Spin conditions in density-matrix bounds: InC, (5e, 6o)

The bond length is set to 2.22 Å. H is the Coulomb Hamiltonian of 5 electrons in the 6 natural orbitals of a CASSCF/def2-SVP (core potential on In) solution, averaged equally over ⁴A₂ and ²B₁, with 11 inner orbitals (6 a₁, 1 a₂, 2 b₁, 2 b₂) kept full. This finite model is defined by its integrals in double precision, and its lower bounds say nothing about the continuum.

Orbitals (C2v labels; main atomic weights):
1 (a₁): mixed σ; In 5s 68%, C 2s 14%
2 (b₂): π; C 2p 75%, In 5p 24%
3 (b₁): C 2pπ
4 (a₁): σ; C 2p 68%, In 5p 18%
5 (b₂): π*; In 5p 75%, C 2p 24%
6 (b₁): In 5pπ

The determinant Φ with occupations |211100⟩ and unpaired spins up lies at −226.9006 hartree. E is H's lowest quartet eigenvalue, in millihartree (mEh) from there, and −E will be called the correlation energy. How much does each way of imposing the spin tighten the lower bound, and can the bounds order the quartet and the doublet of this H?

Energy bounds are rounded outwards (lower ones down, upper ones up). The gaps and percentages that follow come from the printed numbers, and are rounded up where marked ≤.

⟨H⟩ is linear in the one- and two-electron density matrices (the moments), so its minimum under conditions that every state obeys is a lower bound, here certified in interval arithmetic. The minimizing moments are called the optimum. With annihilators a, occupations n = a†a and their total N, ⟨B†B⟩ ≥ 0 for any linear combination B of monomials aa (D), a†a† (Q) or a†a (G). For aaa (T1) or a†aa (T2), the three-electron terms cancel in ⟨B†B + BB†⟩ ≥ 0. T2′ is ⟨B†B + CC†⟩ ≥ 0, where C is of type a†aa and B adds single annihilators to it.

Full CI (24 ⁴A₂ functions) gives a state Ψ with the leading weights |211100⟩ 0.889, |201110⟩ 0.026, |111200⟩ 0.024, |101210⟩ 0.015, |011102⟩ 0.012, |011120⟩ 0.011 and occupations 1.890, 0.962, 0.994, 1.035, 0.075, 0.044. Ψ proves E ≤ −41.414 and is numerically exact, so a lower bound's gap to that is its own slack. The lowest doublet (²B₁, led by |221000⟩ 0.601, |201200⟩ 0.168) is at most 8.186 and the lowest sextet (⁶B₁, led by |111110⟩ 1.00) is at most 94.1.

With only ⟨X(N − 5)⟩ = 0, for X = 1 or a†a, every spin is admitted. ⟨X(S_z − 3/2)⟩ = 0 admits every S ≥ 3/2. ⟨S²⟩ = 15/4 on spin-averaged moments admits mixtures, such as 5/8 doublet and 3/8 sextet (5/8×3/4 + 3/8×35/4 = 15/4). Those trial states give 5/8×8.186 + 3/8×94.1 ≈ 40.4, which is above E, so this mixture does no harm. One can also fix ⟨S²⟩ together with any S_z of the quartet. In the top component, S_z = 3/2, which is Ψ's and has 4 ↑ and 1 ↓ electrons, ⟨S₋S₊⟩ = 15/4 − 3/2×5/2 = 0, so ⟨XS₊⟩ = 0 as well.

Lower bounds on E, with gaps over the correlation energy:
imposed | moments | DQG | DQG+T1 | DQG+T1+T2′ | seconds | ⟨S²⟩ at DQG
no spin | 120 | −56.19 (36%) | −49.77 (20%) | −42.573 (2.8%) | 0.03/0.05/0.2 | 3.18
S², averaged | 120 | −53.75 (30%) | −47.62 (15%) | −42.541 (2.7%) | 0.03/0.05/0.2 | 3.75
S_z = 3/2 alone | 276 | −41.957 (1.3%) | −41.415 (≤ 0.0025%) | −41.415 (≤ 0.0025%) | 0.08/0.1/0.7 | 3.75
S², S_z = 1/2 | 276 | −52.06 (26%) | −45.87 (11%) | −42.107 (1.7%) | 0.09/0.2/0.7 | 3.75
S², S_z = 3/2, S₊ | 276 | −41.946 (1.3%) | −41.415 (≤ 0.0025%) | −41.415 (≤ 0.0025%) | 0.08/0.1/0.6 | 3.75

The top component closes 96% of the averaged DQG gap.

Even in the top component, the DQG optimum violates T1, for example on orbitals 1 [mixed σ], 2 [π], 4 [σ], 5 [π*] and 6 [In 5pπ]. Take B₁ = a₆↑a₅↑a₄↓, B₂ = a₆↑a₅↑a₁↓ and B₃ = a₆↑a₂↑a₁↓ (braces are anticommutators).
rounded mean of | Ψ | DQG
{B₁†, B₁} = n₄↓n₅↑n₆↑ + (1−n₄↓)(1−n₅↑)(1−n₆↑) = 1 − n₄↓ − n₅↑ − n₆↑ + n₄↓n₅↑ + n₄↓n₆↑ + n₅↑n₆↑ | 0.8896 | 0.8894
{B₂†, B₂} = n₁↓n₅↑n₆↑ + (1−n₁↓)(1−n₅↑)(1−n₆↑) | 0.0253 | 0.0230
{B₃†, B₃} = n₁↓n₂↑n₆↑ + (1−n₁↓)(1−n₂↑)(1−n₆↑) | 0.0152 | 0.0169
{B₁†, B₂} = [n₅↑n₆↑ − (1−n₅↑)(1−n₆↑)]a†₄↓a₁↓ = −(1 − n₅↑ − n₆↑)a†₄↓a₁↓ | −0.1469 | −0.1438
{B₁†, B₃} = [n₆↑ + (1−n₆↑)]a†₄↓a†₅↑a₂↑a₁↓ = a†₄↓a†₅↑a₂↑a₁↓ | −0.1162 | −0.1201
{B₂†, B₃} = [n₁↓n₆↑ − (1−n₁↓)(1−n₆↑)]a†₅↑a₂↑ = −(1 − n₁↓ − n₆↑)a†₅↑a₂↑ | 0.0191 | 0.0161
For B = B₁ + 3B₂ + 3B₃, the last column gives ⟨B†B + BB†⟩ = 0.8894 + 9×0.0230 + 9×0.0169 − 6×0.1438 − 6×0.1201 + 18×0.0161 = −0.0451, against 0.0193 in Ψ. Alone, this 3×3 block gives E ≥ −41.799, closing 28% of the gap.

There too, the DQG optimum violates T2, for example on orbitals 1 [mixed σ], 2 [π], 3 [C 2pπ], 4 [σ] and 5 [π*]. Take B₁ = a†₅↑a₃↑a₁↓, B₂ = a†₅↑a₄↓a₃↑ and B₃ = a†₂↑a₄↓a₃↑.
rounded mean of | Ψ | DQG
{B₁†, B₁} = n₁↓n₃↑(1−n₅↑) + (1−n₁↓)(1−n₃↑)n₅↑ = n₅↑ + n₁↓n₃↑ − n₁↓n₅↑ − n₃↑n₅↑ | 0.8896 | 0.8897
{B₂†, B₂} = n₃↑n₄↓(1−n₅↑) + (1−n₃↑)(1−n₄↓)n₅↑ | 0.0253 | 0.0231
{B₃†, B₃} = (1−n₂↑)n₃↑n₄↓ + n₂↑(1−n₃↑)(1−n₄↓) | 0.0152 | 0.0169
{B₁†, B₂} = −[n₃↑(1−n₅↑) − (1−n₃↑)n₅↑]a†₁↓a₄↓ = −(n₃↑ − n₅↑)a†₁↓a₄↓ | −0.1469 | −0.1438
{B₁†, B₃} = [n₃↑ + (1−n₃↑)]a†₁↓a†₂↑a₅↑a₄↓ = a†₁↓a†₂↑a₅↑a₄↓ | −0.1162 | −0.1201
{B₂†, B₃} = −[n₃↑n₄↓ − (1−n₃↑)(1−n₄↓)]a†₂↑a₅↑ = (1 − n₃↑ − n₄↓)a†₂↑a₅↑ | 0.0191 | 0.0161
For B = B₁ + 3B₂ + 3B₃, the last column gives ⟨B†B + BB†⟩ = 0.8897 + 9×0.0231 + 9×0.0169 − 6×0.1438 − 6×0.1201 + 18×0.0161 = −0.0439, against 0.0193 in Ψ. Alone, this 3×3 block gives E ≥ −41.860, closing 16% of the gap.

With averaged moments, the DQG optimum violates T1, for example on orbitals 2 [π] and 5 [π*]. Take B₁ = a₅↓a₅↑a₂↑ and B₂ = a₅↑a₂↓a₂↑.
rounded mean of | averaged Ψ | DQG
{B₁†, B₁} = n₂↑n₅↑n₅↓ + (1−n₂↑)(1−n₅↑)(1−n₅↓) = 1 − n₂↑ − n₅↑ − n₅↓ + n₂↑n₅↑ + n₂↑n₅↓ + n₅↑n₅↓ | 0.476 | 0.470
{B₂†, B₂} = n₂↑n₂↓n₅↑ + (1−n₂↑)(1−n₂↓)(1−n₅↑) | 0.024 | 0.000
{B₁†, B₂} = −[n₂↑n₅↑ − (1−n₂↑)(1−n₅↑)]a†₅↓a₂↓ = (1 − n₂↑ − n₅↑)a†₅↓a₂↓ | −0.092 | −0.061
In the last column B₂ has a mean square of about zero, which by Cauchy–Schwarz leaves no room for such a cross term. For B = B₁ + 5B₂, ⟨B†B + BB†⟩ = 0.470 + 25×0.000 − 10×0.061 = −0.140, against 0.156 in the averaged Ψ.

The doublet is bounded with averaged moments and ⟨S²⟩ = 3/4. With the top component's bounds and the two trial energies, that encloses its height above the quartet.
conditions | doublet ≥ | at least | at most
DQG | −30.1 | −30.1 − (−41.414) = 11.314 | 8.186 − (−41.946) = 50.132
DQG+T1 | −22.3 | −22.3 − (−41.414) = 19.114 | 8.186 − (−41.415) = 49.601
DQG+T1+T2′ | 2.02 | 2.02 − (−41.414) = 43.434 | 8.186 − (−41.415) = 49.601
DQG proves that the quartet is the lower of the two in these orbitals, and the last rung pins the splitting to a width of 6.167, or 12% of the trial energies' difference.